Cutting a seven-site cluster with 13 bonds into fragments: lower bounds in the Hubbard model

The seven sites have one orbital each, and the 13 bonds are 1–2–…–7, 1–4, 1–6, 2–4, 2–6, 3–6, 4–6 and 4–7. The Hamiltonian is H = −t Σ hᵢⱼ + Σ εᵢnᵢ + U Σ nᵢ↑nᵢ↓, where hᵢⱼ = Σσ (c†ᵢσ cⱼσ + h.c.) hops along a bond. Here t = 1 and U = 6, so energies are in units of t. The site energy εᵢ is 2 on sites 5 and 7, and 0 elsewhere.

We bound E₀, the lowest energy of this finite lattice model with eight electrons, using interacting pieces of at most four sites.

Bounds are rounded outwards (lower ones down, upper ones up, after a tiny safety margin that can shift even round values), unless marked “about”. Gaps and percentages come from the printed numbers.

From above, the best determinant found, with Sᶻ = 1, gives 5.397 and a Lanczos vector of spin 0 over 1225 determinants gives E₀ ≤ 4.902, with a hopping energy of −6.46. For a lower bound, put xᵢ = nᵢ − 1 and qᵢ = xᵢ²/2. Since Σxᵢ = 1, the on-site terms equal 6Σqᵢ + 2x₅ + 2x₇ + 7, and any multiple μ(Σxᵢ − 1) can be subtracted. If H is cut into pieces, E₀ is at least the sum of their lowest eigenvalues, each taken over all electron numbers N and spins S (Anderson's bound).

Start with the bonds. Each term is shared equally among those of the 13 pieces that contain it. Here μ = 4.8, which leaves a constant of 11.8. Like pieces share a row.

piece | how many | N, S | energy ≥
−h₁₂ + 2q₁ + 1.5q₂ − 1.6x₁ − 1.2x₂ | 2 | 3, 1/2 | −1.528
−h₁₄ + 2q₁ + q₄ − 1.6x₁ − 0.8x₄ | 4 | 3, 1/2 | −1.462
−h₂₄ + 1.5q₂ + q₄ − 1.2x₂ − 0.8x₄ | 2 | 2, 0 | −1.492
−h₄₅ + q₄ + 3q₅ − 0.8x₄ − 1.4x₅ | 4 | 2, 0 | −1.268
−h₄₆ + q₄ + q₆ − 0.8(x₄ + x₆) | 1 | 2, 0 | −1.562

So E₀ ≥ 11.8 − 2×1.528 − 4×1.462 − 2×1.492 − 4×1.268 − 1.562 = −6.722. The pieces' ground states disagree: ⟨q₄⟩ is 0.147 in {4, 5} but 0.213 in {3, 4} (the symmetry-averaged trial state has 0.107). Moving a little of a term to the piece where it contributes the higher energy raises the sum.

The next table tunes the shares, then adds a free-electron piece that spans the whole graph (its minimum is −Σ|one-electron levels|), and then lets overlapping pieces trade terms Sᵢ·Sⱼ, xᵢxⱼ and longer hops that cancel in the sum. Each entry has its own tuned μ.

pieces | how many | sites in each | equal | tuned | free piece | trades | gap/hopping energy | seconds
bonds | 13 | 2 | −6.71 | −6.35 | 2.43 | 2.43 | 38% | 0.4
connected triples | 26 | 3 | −0.60 | 1.94 | 3.17 | 3.38 | 24% | 1.6
triangles | 9 | 3 | 1.34 | 1.94 | 3.17 | 3.17 | 27% | 0.8
connected sets of four | 30 | 4 | 1.75 | 3.71 | 3.80 | 4.05 | 13% | 3.1
fused triangles (joined in pairs where they share a bond) | 12 | 4 | 2.84 | 3.71 | 3.80 | 4.02 | 14% | 1.5

For the connected sets of four, the three steps remove 62%, 3% and 8% of the equal shares' gap. Without the free piece, the tuned bonds do worse than simply dropping U, which gives about −5.53.

Here is a whole certificate on the connected sets of four, with the shares from the column “free piece” rounded. Here μ = 2.35, which leaves a constant of 9.35. 25 pieces are left with no terms. Copies are images under the symmetries of H. A piece's slack is its mean in the symmetry-averaged trial state less its bound.

piece | copies | N, S | energy ≥ | slack
0.1q₂ + 0.05q₄ − 0.05x₂ | 2 | tie, 2 to 3 electrons | −0.001 | 0.010
−h₁₂ − 0.8(h₁₄ + h₁₆) − 0.4(h₂₄ + h₂₆) − 0.2h₄₆ + 6q₁ + 2.9q₂ + 2(q₄ + q₆) − 2.35x₁ − 1.15x₂ − 0.45(x₄ + x₆) | 2 | 5, 3/2 | −1.368 | 0.295
−0.75(h₄₅ + h₄₇ + h₅₆ + h₆₇) − 0.45h₄₆ + 1.95(q₄ + q₆) + 6(q₅ + q₇) − 1.3(x₄ + x₆) − 0.35(x₅ + x₇) | 1 | 4, 0 | −1.412 | 0.204
−0.2(h₁₄ + h₁₆ + h₂₄ + h₂₆ + h₃₄ + h₃₆) − 0.25(h₄₅ + h₄₇ + h₅₆ + h₆₇) − 0.15h₄₆ + 0.05x₂ − 0.15(x₄ + x₆) | 1 | free | −1.476 | 0.364

So E₀ ≥ 9.35 − 2×0.001 − 2×1.368 − 1.412 − 1.476 = 3.724. The slacks of all copies add up to 1.178, which is this certificate's gap, and 50% of that lies in the piece on {1, 2, 4, 6} and its image. The best entry in the table of all the cuts gives 4.05 ≤ E₀ ≤ 4.902.